Barta bounds for the 1sσ level of Li²⁺ beside an antiproton at R = 0.8

An electron in ℝ³ has H = −½Δ − 3/r_A + 1/r_B in atomic units, with A and B fixed 0.8 apart. With ξ = (r_A+r_B)/0.8 and η = (r_B−r_A)/0.8, 1sσ is f(ξ)g(η), where f has no node and g has no node. We enclose its energy E without any integral.

Bounds are rounded outwards (lower ones down, upper ones up). Gaps come from the printed bounds.

For E = −(25/8)p², 2r_Ar_B(H−E) acts on fg as the sum of
X = −(ξ²−1)∂² − 2ξ∂ + p²(ξ²−1) − 1.6ξ and Y = −(1−η²)∂² + 2η∂ + p²(1−η²) − 3.2η.
X's lowest eigenvalue α and Y's lowest β grow with p and cancel at 1sσ, so α + β ≥ 0 at some p proves E ≥ −(25/8)p². By Barta's inequality they lie within the ranges of Xf/f and Yg/g for positive trial functions.

From below, take p = 1.034, t = (ξ−1)/(ξ+1) in [0,1), and f = (ξ+1)^(−0.226) e^(−1.034ξ)h(t). Then Xf/f has the term (2.068×0.774 − 1.6)ξ ≥ 0.000632, and the rest is 0.6934 − 0.0511t − [t(1−t)²h″ + (1 − 6.588t + 1.452t²)h′]/h. Put h = exp(∫v dt) with v = 0.01. That makes the rest
0.6834 + 0.0147t − 0.0143t² − 0.0001t³,
whose turning and end values are 0.6834 at t = 0, 0.6871 at 0.51 and 0.6837 at 1. Adding the ξ term's 0.000632, α ≥ 0.684.
Put g = exp(∫v dη) with v = 1.391 − 0.183η + 0.053η². Then Yg/g = 1.0692 − 3.2η − 1.0692η² − (1−η²)(1.7519 − 0.4031η + 0.1809η² − 0.0194η³ + 0.0028η⁴) + 2η(1.391 − 0.183η + 0.053η²)
= −0.6827 − 0.0149η + 0.1358η² − 0.2777η³ + 0.1781η⁴ − 0.0194η⁵ + 0.0028η⁶,
whose turning and end values are −0.0540 at η = −1, −0.6832 at 0.07, −0.6803 at 0.45, −0.6826 at 0.80 and −0.6780 at 1. So β ≥ −0.684, α + β ≥ 0, and E ≥ −(25/8)(1.034)² ≥ −3.342. Here and below, coefficients are shown rounded, but each step and value uses the exact ones.

From above, take p = 1.022, and f = (ξ+1)^(−0.22) e^(−1.022ξ)h(t). Then Xf/f has the term (2.044×0.78 − 1.6)ξ ≤ −0.00568, and the rest is 0.6697 − 0.0484t − [t(1−t)²h″ + (1 − 6.528t + 1.44t²)h′]/h. Put h = exp(∫v dt) with v = 0.01. That makes the rest
0.6597 + 0.0168t − 0.0142t² − 0.0001t³,
whose turning and end values are 0.6597 at t = 0, 0.6646 at 0.59 and 0.6622 at 1. Adding the ξ term's −0.00568, α ≤ 0.659.
Put g = exp(∫v dη) with v = 1.47 − 0.33η + 0.13η². Then Yg/g = 1.0445 − 3.2η − 1.0445η² − (1−η²)(1.8309 − 0.7102η + 0.4911η² − 0.0858η³ + 0.0169η⁴) + 2η(1.47 − 0.33η + 0.13η²)
= −0.7864 + 0.4502η − 0.3647η² − 0.3644η³ + 0.4742η⁴ − 0.0858η⁵ + 0.0169η⁶,
whose turning and end values are −0.6600 at η = −1, −1.0403 at −0.61, −0.6702 at 0.55, −0.6757 at 0.81 and −0.6600 at 1. So β ≤ −0.660, α + β ≤ −0.001, and E ≤ −(25/8)(1.022)² ≤ −3.264.

At p = 1.034, α's floor 0.684 becomes 0.642 without the coefficient 0.01. At p = 1.034, β's floor −0.684 becomes −3.46 without the coefficient 1.391, −0.96 without the coefficient −0.183 and −0.79 without the coefficient 0.053.

Tuning p and the polynomials in the two exponents, of the listed degrees in t and η, gives these bounds on E. It starts from a fit to the finite-difference results below. The slack is how far the floors lie under α and β at the true p.
degrees | lower | upper | gap/(−E) | slack under α, β | time
0, 0 | −16.4 | none | – | 0.04, 3 | 6 ms
0, 1 | −3.53 | −1.99 | 46% | 0.04, 0.06 | 30 ms
1, 2 | −3.36 | −3.13 | 6.9% | 0.002, 0.02 | 80 ms
1, 3 | −3.339 | −3.286 | 1.6% | 0.002, 0.005 | 70 ms
2, 4 | −3.331 | −3.318 | 0.39% | 6×10⁻⁵, 0.002 | 0.1 s
3, 6 | −3.32747 | −3.32651 | 0.029% | 4×10⁻⁶, 0.0002 | 0.1 s
4, 8 | −3.327158 | −3.327060 | 0.0029% | <10⁻⁶, 2×10⁻⁵ | 0.2 s

Finite differences, uncertified, give E ≈ −3.32711 and α = −β ≈ 0.6802. At degree 3, the best Yg/g touches its floor at 0.06 (weight 0.24) and 0.83 (weight 0.76), the weights being the Lagrange multipliers of the search for the highest floor. As a distribution these have ⟨η⟩ = 0.65 and ⟨η²⟩ = 0.52, against the true 0.64 and 0.52.